Young-diagram inequalities for the SU(4) comb

For each n ∈ ℤ, the sites aₙ and bₙ have four states (colours), P swaps two sites, and

H = Σₙ [4 P(aₙ, aₙ₊₁) + 3 P(aₙ, bₙ)].

Bound the ground-state energy per cell, e, in exact rationals.

Bounds are rounded outwards (lower ones down, upper ones up). The gap and percentages come from the printed bounds.

Averaged over n, let x = ⟨P(aₙ, aₙ₊₁)⟩ and y = ⟨P(aₙ, bₙ)⟩, so that e = 4x + 3y. A block here is two groups of sites, with one coupling inside each and one between them. The sum P(A) of all swaps in a group equals Σ(column − row) over the boxes of its Young diagram, which has at most four rows and is written by row lengths. The swaps across are P(A; B) = P(A ∪ B) − P(A) − P(B), and α⊗β → γ gives the diagrams of A, B and A ∪ B. A block's lowest level, averaged over its images under the lattice's symmetries, is a linear inequality on the means, and a linear program combines these.

Single bonds give x ≥ −1 and y ≥ −1, so e ≥ −4 − 3 = −7. Such blocks of three, four, five or six gain nothing in x and y alone.

Bring in the uncoupled p = ⟨P(aₙ, bₙ₊₁) + P(bₙ, aₙ₊₁)⟩/2, which must cancel in the end:
- 2P(b₁, a₂; a₁) − P(b₁, a₂) is least for [11]⊗[1] → [111], at 2(−3 + 1) − (−1) = −3, tied with [2]⊗[1] → [21], so 2x + 2y − p ≥ −3.
- P(a₁, b₁, b₂, a₃, b₃; a₂) is least for [221]⊗[1] → [2211], at −5 + 2 = −3, tied with [311]⊗[1] → [3111], so 2x + y + 2p ≥ −3.
Then e = (2/5)x + (6/5)(2x + 2y − p) + (3/5)(2x + y + 2p) ≥ −2/5 − 18/5 − 9/5 = −29/5 = −5.8. An optimal point is x = −1, y = −3/5, p = −1/5.

Bring in the uncoupled q = ⟨P(aₙ, aₙ₊₂)⟩, which must cancel in the end:
- P(a₁, b₂, b₃, a₄; a₂, a₃) is least for [211]⊗[2] → [2211], at −5 + 2 − 1 = −4, tied with [22]⊗[11] → [2211], [22]⊗[2] → [222] and [31]⊗[11] → [3111], so x + y + p + q ≥ −2.
- 3P(a₁, b₂, a₃; a₂) − P(a₁, b₂, a₃) is least for [111]⊗[1] → [1111], at 3(−6 + 3) − (−3) = −6, tied with [21]⊗[1] → [211] and [3]⊗[1] → [31], so 6x + 3y − 2p − q ≥ −6.
Then e = (1/4)(2x + y + 2p) + (1/2)(x + y + p + q) + (1/2)(6x + 3y − 2p − q) + (3/4)y ≥ −3/4 − 1 − 3 − 3/4 = −11/2 = −5.5. An optimal point is x = −5/8, y = −1, p = −3/8, q = 0.

All two-group blocks of up to six among seven consecutive sites (ordered a₁, b₁, a₂, …), with 10 unknowns, stay at −11/2. The uncoupled p and q were picked with hindsight, by trying subsets of the means in this program's certificate.

From above, take products of antisymmetrized blocks. A swap is −1 inside one, and between blocks its mean is the chance of equal colours. Periods of 1, 2, 3 and 4 cells were searched.
- Single sites, repeated every two cells: give colour 1 to a₁, b₂ and colour 2 to b₁, a₂. Then x = 0 and y = 0, so e ≤ 0.
- Pairs, repeated every two cells: antisymmetrize a₁b₁ in colours {1, 2} and a₂b₂ in colours {3, 4}. Then x = 0 and y = −1, so e ≤ −3.
- Up to four sites, repeated every two cells: antisymmetrize a₁b₁a₂b₂ in a singlet. Then x = (−1 + 1/4)/2 = −3/8 and y = −1, so e ≤ −9/2 = −4.5.

Numerically, weighted clusters of 8 sites certify e ≥ −5.422 (2 s), and a matrix-product state of bond dimension 32 certifies e ≤ −5.003 (2 s). The gap between the rational bounds −11/2 and −9/2 is 1.00, about 15% of the best upper bound's depth below the infinite-temperature energy of 1.75.

The matrix-product state has x = −0.561, y = −0.920, p = −0.317 and q = 0.255 (uncertified).